Sturmian bounds for H₁₂¹¹⁺ as an octahedron with a larger concentric octahedron

Nuclei 1–6 (charge 1) are 0.8 from the origin along ±x, ±y and ±z; nuclei 7–12 (charge 1) are 1.6 from the origin along ±x, ±y and ±z. They are held fixed. An electron in ℝ³, at distances r₁, …, r₁₂ from them, has H = −½Δ − 1/r₁ − … − 1/r₁₂ in atomic units. We enclose its ground energy E.

Bounds are rounded outwards (lower ones down, upper ones up), and the ratios Mv/v up for E's lower bound and down for its upper one. Gaps and percentages of −E come from the printed bounds.

The point group Oh makes the sites within {1–6} and {7–12} equivalent. The table gives the distances Rᵢⱼ, the potential of the other charges Zⱼ, and ⟨H⟩ (rounded up) in each nucleus's own 1s orbital. Distances, overlaps and matrices are shown rounded, but used unrounded.
site | to 1–6 | to 7–12 | Σ Zⱼ/Rᵢⱼ | 1s energy
1 | 1.13 (×4), 1.6 | 0.8, 1.79 (×4), 2.4 | 8.06 | −7.07
7 | 0.8, 1.79 (×4), 2.4 | 2.26 (×4), 3.2 | 5.98 | −5.77
Site 1 gives E ≤ −7.07, and merging all 12 units of charge gives E ≥ −72.

In the inner product of −½Δ + k²/2, k/rᵢ = Σₙ Pᵢₙ/n, where Pᵢₙ projects on the n² Sturmians of shell n about site i (hydrogen orbitals, all with exponent k). So H ≥ −k²/2 exactly when K = Σ ZᵢPᵢₙ/n is at most k (Birman–Schwinger). Past shell N, replacing 1/n by 1/(N+1) raises K and gives a lower bound on E, while replacing it by 0 gives an upper bound. As Σₙ Pᵢₙ = 1, either leaves a finite matrix.

For N = 1, K ≤ 6 + ½Σ ZᵢPᵢ₁, and that sum's nonzero eigenvalues are those of Mᵢⱼ = S(Rᵢⱼ)Zⱼ, with the overlap S(R) = (1+kR)e^(−kR). For a positive v, the top one lies between the least and greatest (Mv)ᵢ/vᵢ (Collatz–Wielandt). At k = 6.6, S(0.8) = 0.032, S(1.13) = 0.0048 and the rest are under 0.0005. Here are M, with its columns summed over equivalent sites, and a v:
M | 1–6 | 7–12 | v | Mv/v
1 | 1.020 | 0.032 | 1 | 1.053
7 | 0.032 | 1.000 | 1 | 1.033
So K ≤ 6 + 1.053/2 ≤ 6.6, and E ≥ −21.78.
For the upper bound, K ≥ Σ ZᵢPᵢ₁. At k = 2.4, S(0.8) = 0.428, S(1.13) = 0.246, S(1.6) = 0.104, S(1.79) = 0.072, S(2.26) = 0.028, S(2.4) = 0.021 and S(3.2) = 0.0040. Here are M, with its columns summed over equivalent sites, and a v:
M | 1–6 | 7–12 | v | Mv/v
1 | 2.088 | 0.739 | 2 | 2.456
7 | 0.739 | 1.117 | 1 | 2.593
So K reaches 2.456 ≥ 2.4, and E ≤ −2.88.

For N = 2, K ≤ 4 + Σ Zᵢ(2Pᵢ₁/3 + Pᵢ₂/6). The ground state is positive, hence symmetric, which leaves 6 functions: the 1s, the 2s and the 2p that points away from the centroid, each summed over equivalent sites and divided by the root of their number. With w = kR, overlaps along a bond are e^(−w) times −2w²/3 (1s, 2s), 1+w−2w²/3+w³/3 (2s, 2s), 2w(1+w)/3 (1s, facing 2p), w(1+w−w²)/3 (2s, facing 2p), 1+w−w³/3 (parallel 2pσ) and 1+w+w²/3 (2pπ). At k = 4.9, let G be the Gram matrix, and d be 4.9 − 4 divided by 2Zᵢ/3 or Zᵢ/6. Then G ≤ diag(d) proves K ≤ k.
G | 1s on 1–6 | 2s on 1–6 | 2p on 1–6 | 1s on 7–12 | 2s on 7–12 | 2p on 7–12 | d
1s on 1–6 | 1.106 | −0.337 | −0.286 | 0.104 | −0.236 | −0.288 | 1.35
2s on 1–6 | −0.337 | 1.721 | 0.549 | −0.236 | 0.411 | 0.384 | 5.4
2p on 1–6 | −0.286 | 0.549 | 1.584 | 0.238 | −0.212 | −0.234 | 5.4
1s on 7–12 | 0.104 | −0.236 | 0.238 | 1.001 | −0.005 | −0.004 | 1.35
2s on 7–12 | −0.236 | 0.411 | −0.212 | −0.005 | 1.024 | 0.018 | 5.4
2p on 7–12 | −0.288 | 0.384 | −0.234 | −0.004 | 0.018 | 1.015 | 5.4
diag(d) − G has the positive pivots 0.244, 3.21, 3.20, 0.260, 3.81 and 3.52, so E ≥ −12.005.

More shells, with k tuned, give these bounds in interval arithmetic. Only functions invariant under Oh are needed, as the ground state is positive.
N | functions | tail 12/(N+1) | lower | upper | gap/(−E) | time
1 | 2 | 6 | −21.3 | −2.9 | 204% | 50 ms
2 | 6 | 4 | −11.8 | −4.9 | 77% | 30 ms
3 | 12 | 3 | −9.63 | −6.75 | 32% | 30 ms
4 | 20 | 12/5 | −9.16 | −7.96 | 13% | 40 ms
6 | 48 | 12/7 | −9.025 | −8.939 | 0.96% | 40 ms
8 | 92 | 4/3 | −9.013 | −8.989 | 0.27% | 60 ms
12 | 248 | 12/13 | −9.0072 | −9.0008 | 0.071% | 0.2 s
16 | 520 | 12/17 | −9.0060 | −9.0033 | 0.030% | 0.7 s
20 | 940 | 4/7 | −9.0055 | −9.0041 | 0.016% | 2.2 s
From N = 12 to 20 the gap falls like N^−3.0. The upper bound passes site 1's −7.07 by N = 4. An uncertified Ritz calculation in 552 Gaussians gives −9.0049.

A cut only misprices the weight beyond it. Here, uncertified, are the N = 20 trial state's weights ⟨Pᵢₙ⟩ in percent, the Gaussians' ⟨1/rᵢ⟩ = −∂E/∂Zᵢ, and the same derivative of the N = 2 lower bound.
site | n=1 | 2 | 3 | 4 | 5 | 6 | n>6 | ⟨1/rᵢ⟩ | at N=2
1 | 13.3 | 30.1 | 35.6 | 17.6 | 2.2 | 0.4 | 0.8 | 1.12 | 1.84
7 | 0.9 | 5.3 | 17.5 | 31.2 | 29.3 | 12.4 | 3.4 | 0.630 | 1.48
So ⟨−½Δ⟩ ≈ −9.005 + 6×1.12 + 6×0.630 ≈ 1.5. Cutting only some sites from 16 shells to 2 drops the lower bound from −9.006 to −10.74 for {7–12} (19% of −E) and −9.387 for {1–6} (4.2%).

Taking one nucleus away, with the others fixed, releases its repulsion less the rise in E:
removed | N | new E | repulsion lost | net energy released
1 | 12 | [−8.0137, −8.0074] | [8.0632, 8.0633] | [7.0651, 7.0729]
7 | 12 | [−8.4037, −8.3980] | [5.9830, 5.9831] | [5.3755, 5.3827]
Losing nucleus 1 provably releases most among these.